Frustrating spins 1 and 5/2 on a butterfly

Sites 1, 2 have spin s = 1; sites 3, 4 have spin s = 5/2. H = Σ J Sᵢ·Sⱼ over 5 bonds:
J = 4 on 1–2
J = 1 on 1–3, 1–4
J = x on 2–3, 2–4
As x rises from 0, bound the first point x* at which the ground state's total spin changes.

Bounds are rounded outwards (lower ones down, upper ones up), and the intercepts and slopes of the states' lines are rounded up. Percentages come from the printed bounds.

Write H = A + xB. For x ≤ 0, Lieb–Mattis applies to the sublattices {1} and {2,3,4}, of spins 1 and 1 + 2×5/2 = 6, so S = 5. Let E be the lowest energy with S = 5, and F that of the other 7 sectors. Certified diagonalization (<0.1 s) gives, at x = 0:
S | multiplets | energy ≥ | slope ⟨B⟩ ≤
1 | 7 | −8.350 | 0.605
2 | 9 | −8.935 | 1.492
3 | 9 | −9.652 | 2.468
4 | 8 | −10.447 | 3.471
5 | 6 | −11.289 | 4.483
6 | 3 | −2.583 | 4.292
7 | 1 | 8.999 | 5.001
The one sector left out has energy ≥ −8.001.

Split B into solvable pieces, with S(…) summing spins:
  S₂·S(3,4) ≥ −1×(5 + 1) = −6
So B ≥ −6. By Weyl, F ≥ −10.447 − 6x while E's state at x = 0 gives E ≤ −11.288 + 4.483x, so x* ≥ 0.841/10.483 ≥ 0.0802.

E and F are concave, so they lie above their chords and below their states' lines ⟨A⟩ + x⟨B⟩. The spin holds while one of E's lines is under F's chords, and has changed once one of F's lines is under E's chords. A coarse scan first finds the spin changed at x = 1, so start there.
x = 1: E ≥ −8.001 with line −7.999 + 0.001x, and F ≥ −10.001 (S = 4) with line −6.999 − 2.999x.
  −11.288 + 4.483x minus F's chord is −0.841 at 0 and 3.196 at 1, so x* ≥ 1×0.841/4.037 ≥ 0.20.
  −6.999 − 2.999x minus E's chord is 4.29 at 0 and −1.997 at 1, so x* ≤ 1×4.29/6.287 ≤ 0.69.
x = 0.5: E ≥ −9.187 with line −11.069 + 3.766x, and F ≥ −8.846 (S = 4) with line −10.241 + 2.792x.
  [0, 0.5] is safe: at worst, at 0.5, −9.186 < −8.846.
  −11.069 + 3.766x minus F's chord is −0.34 at 0.5 and 2.698 at 1, so x* ≥ 0.5 + 0.5×0.34/3.038 ≥ 0.555.
  −6.999 − 2.999x minus E's chord is 0.6885 at 0.5 and −1.997 at 1, so x* ≤ 0.5 + 0.5×0.6885/2.6855 ≤ 0.629.
x = 0.65: E ≥ −8.66 with line −10.75 + 3.217x, and F ≥ −9.064 (S = 4) with line −7.517 − 2.378x.
  −11.069 + 3.766x minus F's chord is −0.34 at 0.5 and 0.4429 at 0.65, so x* ≥ 0.5 + 0.15×0.34/0.7829 ≥ 0.565.
  −7.517 − 2.378x minus E's chord is 0.481 at 0.5 and −0.4027 at 0.65, so x* ≤ 0.5 + 0.15×0.481/0.8837 ≤ 0.582.
x = 0.57: E ≥ −8.9304 with line −10.9519 + 3.5466x, and F ≥ −8.8782 (S = 4) with line −7.5886 − 2.2622x.
  [0.5, 0.57] is safe: at worst, at 0.57, −8.930 < −8.879.
  −10.9519 + 3.5466x minus F's chord is −0.052138 at 0.57 and 0.41739 at 0.65, so x* ≥ 0.57 + 0.08×0.052138/0.469528 ≥ 0.5788.
  −7.5886 − 2.2622x minus E's chord is 0.052346 at 0.57 and −0.39903 at 0.65, so x* ≤ 0.57 + 0.08×0.052346/0.451376 ≤ 0.5793.

So 0.5788 ≤ x* ≤ 0.5793. The width is 0.086% of the lower end, and Weyl's bound reached 14% of that end. Classical spins start to cant near 0.444. Further diagonalization finds a ground state with S = 4 at x = 0.581, 1 and 1.5; S = 3 or 4 (tied to rounding) at x = 2; S = 3 at x = 3, 5 and 10.